Bounds on the spin states of a linear bridge between formally t₂g² and t₂g³ ions

The cluster has eight orbitals and nine electrons, with model parameters in eV:
- ion A: orbitals xz, yz and xy at ε = −0.2, with xz and yz raised by 1; U = 4, J = 0.8
- ligand L: orbitals x and y at ε = 0; no interaction
- ion B: orbitals xz, yz and xy at ε = −4.8, with yz raised by 1; U = 4, J = 0.8
Each atom has Σ εᵢnᵢ + U Σ nᵢ↑nᵢ↓, plus Kanamori's (U − 5J/2)nᵢnⱼ − 2J Sᵢ·Sⱼ + J(c†ᵢ↑c†ᵢ↓cⱼ↓cⱼ↑ + h.c.) for each pair of its orbitals. The hopping −t Σσ (c†ᵢσ cⱼσ + h.c.) has t = 0.5 for A(xz)–L(x), A(yz)–L(y), B(xz)–L(x) and B(yz)–L(y).

E(S) is this finite model's lowest energy with total spin S, measured from −6.4 eV, the rounded minimum without hopping. Which spin is lowest, and how much of the Hilbert space does a proof need?

Bounds are rounded outwards (lower ones down, upper ones up, after a tiny safety margin that can shift even round values). Unless stated otherwise, differences and percentages come from the printed numbers.

Write n(s) for an atom with n electrons and spin s. The atomic multiplets used below are
- A: 1(1/2) at −0.2; 2(1) at 2.2; 2(0) at 3.8; 3(3/2) at 6.2; 3(1/2) at 8.6 and 10.2
- L: 0 for any filling
- B: 2(1) at −8; 3(3/2) at −8.6; 3(1/2) at −6.681, −6.2 and −4.119; 4(1) at −4.6 and −3.6

Sort the states of spin S into classes by the multiplet on each atom. If a state's parts have lengths xₖ, then ⟨H⟩ ≥ Σ fₖxₖ² − 2Σ τₖₗxₖxₗ, where fₖ is class k's atomic energy and τₖₗ, for l < k, is the norm of the hopping between two classes. So this comparison matrix's lowest eigenvalue bounds E(S) from below. H also conserves the parity of the electron count in each of {A(xz), L(x), B(xz)}, {A(yz), L(y), B(yz)}, A(xy) and B(xy), so each parity sector can have its own matrix, and E(S) is at least the least of their bounds. Numerically a lowest state lies in (even, odd, odd, odd) for S = 1/2, 3/2 and 5/2. There the matrix has 110 classes for S = 1/2, 89 classes for S = 3/2 and 31 classes for S = 5/2, of which the table lists the main ones.

class | A L B | f | τ to earlier rows, S = 1/2 | τ to earlier rows, S = 3/2 | τ to earlier rows, S = 5/2 | x² at the bound, S = 1/2 | true weight
1 | 2(1) 4(0) 3(3/2) | 0 | – | – | – | 0.917 | 0.945
2 | 1(1/2) 4(0) 4(1) | 1.6 | – | – | no such state | 0.006 | 0.002
3 | 2(0) 4(0) 3(3/2) | 1.6 | no such state | – | no such state | – | –
4 | 2(1) 4(0) 3(1/2) | 1.919 | – | – | no such state | 0.003 | <10⁻⁵
5 | 2(1) 4(0) 3(1/2) | 2.4 | – | – | no such state | 0.003 | <10⁻⁵
6 | 2(1) 3(1/2) 4(1) | 4 | 0.500 to 1, 0.866 to 2, 0.578 to 4, 0.500 to 5 | 0.500 to 1, 0.866 to 2, 0.578 to 4, 0.500 to 5 | 0.500 to 1 | 0.025 | 0.016
7 | 3(3/2) 3(1/2) 3(3/2) | 4 | 0.577 to 1 | 0.577 to 1 | 0.577 to 1 | 0.020 | 0.018
8 | 2(1) 4(0) 3(1/2) | 4.481 | 0.203 to 6 | 0.203 to 6 | no such state | 0.0005 | <10⁻⁵
9 | 3(3/2) 4(0) 2(1) | 4.6 | 0.577 to 7 | 0.577 to 7 | 0.577 to 7 | 0.0004 | 0.00002
10 | 2(1) 3(1/2) 4(1) | 5 | 0.500 to 1, 0.203 to 4, 0.500 to 5, 0.578 to 8 | 0.500 to 1, 0.203 to 4, 0.500 to 5, 0.578 to 8 | 0.500 to 1 | 0.012 | 0.009
11 | 3(1/2) 3(1/2) 3(3/2) | 6.4 | 0.540 to 1 | 0.540 to 1, 0.791 to 3 | 0.540 to 1 | 0.007 | 0.007
12 | 3(1/2) 3(1/2) 3(3/2) | 8 | 0.354 to 1 | 0.354 to 1, 0.354 to 3 | 0.354 to 1 | 0.002 | 0.002
13 | 3(3/2) 2(0) 4(1) | 8 | 0.500 to 6, 0.408 to 7 | 0.500 to 6, 0.408 to 7 | 0.500 to 6, 0.408 to 7 | 0.0003 | 0.00001
14 | 3(3/2) 2(1) 4(1) | 8 | 0.816 to 6, 0.500 to 7 | 0.816 to 6, 0.500 to 7 | 0.645 to 6, 0.500 to 7 | 0.0007 | 0.0003
the rest | … | … | … | … | … | 0.003 | 0.0006

With their entries unrounded, the whole matrices' lowest eigenvalues are at least −0.2875, −0.2937 and −0.2579. Next, keep all states below a cut in f. Alone they give an upper bound. Keeping their coupling to the rest, whose own block is replaced by floors from its comparison matrix, gives a lower bound. For S = 1/2 the cuts keep 2, 25, 152, 551 and 1283 of 2352 states. The last row is a verified diagonalization, and the others took 70 s in all.

method | E(1/2) | E(3/2) | E(5/2)
classes by charge alone | ≥ −0.4782 | ≥ −0.4778 | ≥ −0.3149
classes by multiplet | ≥ −0.3036 | ≥ −0.3103 | ≥ −0.2634
classes by multiplet and parity | ≥ −0.2875 | ≥ −0.2937 | ≥ −0.2579
cut at 1 eV | [−0.288, 0.001] | [−0.294, 0.001] | [−0.258, 0.001]
cut at 3 eV | [−0.288, 0.001] | [−0.294, 0.001] | [−0.258, 0.001]
cut at 6 eV | [−0.2715, −0.1904] | [−0.2719, −0.1896] | [−0.2578, −0.1882]
cut at 10 eV | [−0.2577, −0.2498] | [−0.2558, −0.2493] | [−0.2531, −0.2483]
cut at 16 eV | [−0.2559, −0.2557] | [−0.2546, −0.2544] | [−0.2524, −0.2523]
all states | [−0.25580, −0.25579] | [−0.25453, −0.25452] | [−0.25238, −0.25237]

For S = 1/2 the multiplet bound in the sector shown misses the last row's upper end by 0.03171 eV, or 12% of |E(1/2)|, which measures the gain from hopping. Making the true state's couplings between classes all negative accounts for <0.1% of the unrounded slack; that part is interference around loops of classes. The ground state is a doublet, as the same diagonalization puts the spins not shown at or above 3.913 eV, and the quartet is 1.26 to 1.28 meV higher. Given its upper bound, the rows down to the cut at 16 eV already exclude the other spins shown. Comparing the bounds by multiplet and parity with each other would wrongly favour S = 3/2. Successive intervals from S = 1/2 are in the ratio 1 : 1.69, where a Heisenberg coupling gives 1 : 5/3 and pure double exchange gives equal ones.

With every hopping scaled, the bound by multiplet and parity and a numerical eigenvector give these brackets.

factor | E(1/2) | E(3/2) | E(5/2) | width/|E(1/2)|
0.25 | [−0.01617, −0.01605] | [−0.01619, −0.01605] | [−0.01607, −0.01604] | 0.75%
0.5 | [−0.0660, −0.0641] | [−0.0663, −0.0640] | [−0.06432, −0.06395] | 3.0%
1.5 | [−0.762, −0.573] | [−0.788, −0.567] | [−0.583, −0.556] | 33%
2 | [−1.635, −1.015] | [−1.670, −0.998] | [−1.040, −0.962] | 61%